Hydrogen in a lens-shaped cavity

Hard paraboloids keep an electron to r + z < 1 and r − z < 8, with H = −½∇² − 1/r, in atomic units. Enclose E, the lowest level with L_z = 0, in the 3D continuum.

Bounds are rounded outwards (lower ones down, upper ones up), as are the least and greatest ratios before they are added. Gaps come from the printed numbers.

The cavity runs from z = −4 to 0.5, so the free atom gives E ≥ −0.5. The ball of radius 0.5 about the nucleus fits inside, so a local-energy bound in it gives E ≤ 14.75. The ball of radius 4.5 contains the cavity, so a local-energy bound in it gives E ≥ −0.4923.

With ξ = r + z, η = r − z and ψ = f(ξ)g(η), r(H − ε)ψ/ψ = α(ξ) + β(η) − 1, where
  αf = −ξf″ − f′ − ½εξf,
  βg = −ηg″ − g′ − ½εηg.
For positive f and g that vanish at the wall, min α + min β ≥ 1 proves E ≥ ε, and max α + max β ≤ 1 proves E ≤ ε, since (H − ε)ψ/ψ then has one sign (Barta). Put ξ = t in f and η = 8t in g, with derivatives in t from now on. When a quotient's numerator and denominator are expanded in t^j(1 − t)^(n − j), it is a weighted mean of the ratios of their coefficients.

At ε = 0.43:
  αf = −t f″ − f′ − 0.215t f, and a finite α needs f″(1) = −f′(1),
  f = (1 − t)(25 − 10t + t²) = 25 − 35t + 11t² − t³,
  α = (35 − 14.375t + 2.15t² − 0.215t³)/(25 − 10t + t²),
  with ratios 35/25 ≈ 1.400, 90.625/65 ≈ 1.394, 78.4/56 ≈ 1.400, 22.56/16 ≈ 1.410.
  βg = −0.125t g″ − 0.125g′ − 1.72t g, and a finite β needs g″(1) = −g′(1),
  g = (1 − t)(2 + 6t + 4t² − 5t³ − 3t⁴ + 2t⁵) = 2 + 4t − 2t² − 9t³ + 2t⁴ + 5t⁵ − 2t⁶,
  β = (−0.5 − 2.94t + 0.305t² − 0.255t³ − 0.4t⁴ + 5.16t⁵ − 3.44t⁶)/(2 + 6t + 4t² − 5t³ − 3t⁴ + 2t⁵),
  with ratios −0.5/2 ≈ −0.250, −5.94/18 ≈ −0.330, −21.895/64 ≈ −0.342, −38.435/111 ≈ −0.346, −36.235/96 ≈ −0.377, −12.885/39 ≈ −0.330, −2.07/6 ≈ −0.345.
Since 1.39 − 0.38 > 1, E ≥ 0.43.

At ε = 0.5:
  αf = −t f″ − f′ − 0.25t f,
  f = (1 − t)(25 − 10t + t²) = 25 − 35t + 11t² − t³,
  α = (35 − 15.25t + 2.5t² − 0.25t³)/(25 − 10t + t²),
  with ratios 35/25 ≈ 1.4000, 89.75/65 ≈ 1.3808, 77/56 ≈ 1.3750, 22/16 ≈ 1.3750.
  βg = −0.125t g″ − 0.125g′ − 2t g,
  g = (1 − t)(3 + 14t + 14t² − 12t³ − 12t⁴ + 7t⁵) = 3 + 11t − 26t³ + 19t⁵ − 7t⁶,
  β = (−1.375 − 7.375t − 0.125t² − 0.125t³ − 7.5t⁴ + 24t⁵ − 14t⁶)/(3 + 14t + 14t² − 12t³ − 12t⁴ + 7t⁵),
  with ratios −1.375/3 ≈ −0.4583, −15.625/32 ≈ −0.4883, −57.625/129 ≈ −0.4467, −101.875/244 ≈ −0.4175, −103/221 ≈ −0.4661, −37/91 ≈ −0.4066, −6.5/14 ≈ −0.4643.
Since 1.400 − 0.406 < 1, E ≤ 0.5.

Polynomials fitted to flatten α and β do better, and are checked exactly. Numerical solutions guide the fits and each ε. The ranges are taken at ε ≈ E, and gaps are relative to the rise 0.968 above the free level. Degree 2 gave no enclosure.
degree | range of α | range of β | lower | upper | relative gap | seconds
3 | 0.0080 | 0.48 | 0.25 | 0.68 | 0.44 | 0.2
4 | 0.0010 | 0.19 | 0.41 | 0.57 | 0.17 | 0.2
6 | 5.3e-7 | 0.0056 | 0.4662 | 0.4696 | 0.0035 | 0.1
8 | 1.3e-10 | 7.7e-5 | 0.467854 | 0.467901 | 4.9e-5 | 0.1
11 | 3.1e-15 | 1.9e-7 | 0.46787747 | 0.46787760 | 1.3e-7 | 0.2
α and β approach the separation constants 1.395 and −0.395 (uncertified).

Varying the limit on r + z:
limit on r + z | lower | upper
0.7 | 0.80549 | 0.80550
0.9 | 0.56194 | 0.56195
1 | 0.46787 | 0.46788
1.4 | 0.18459 | 0.18460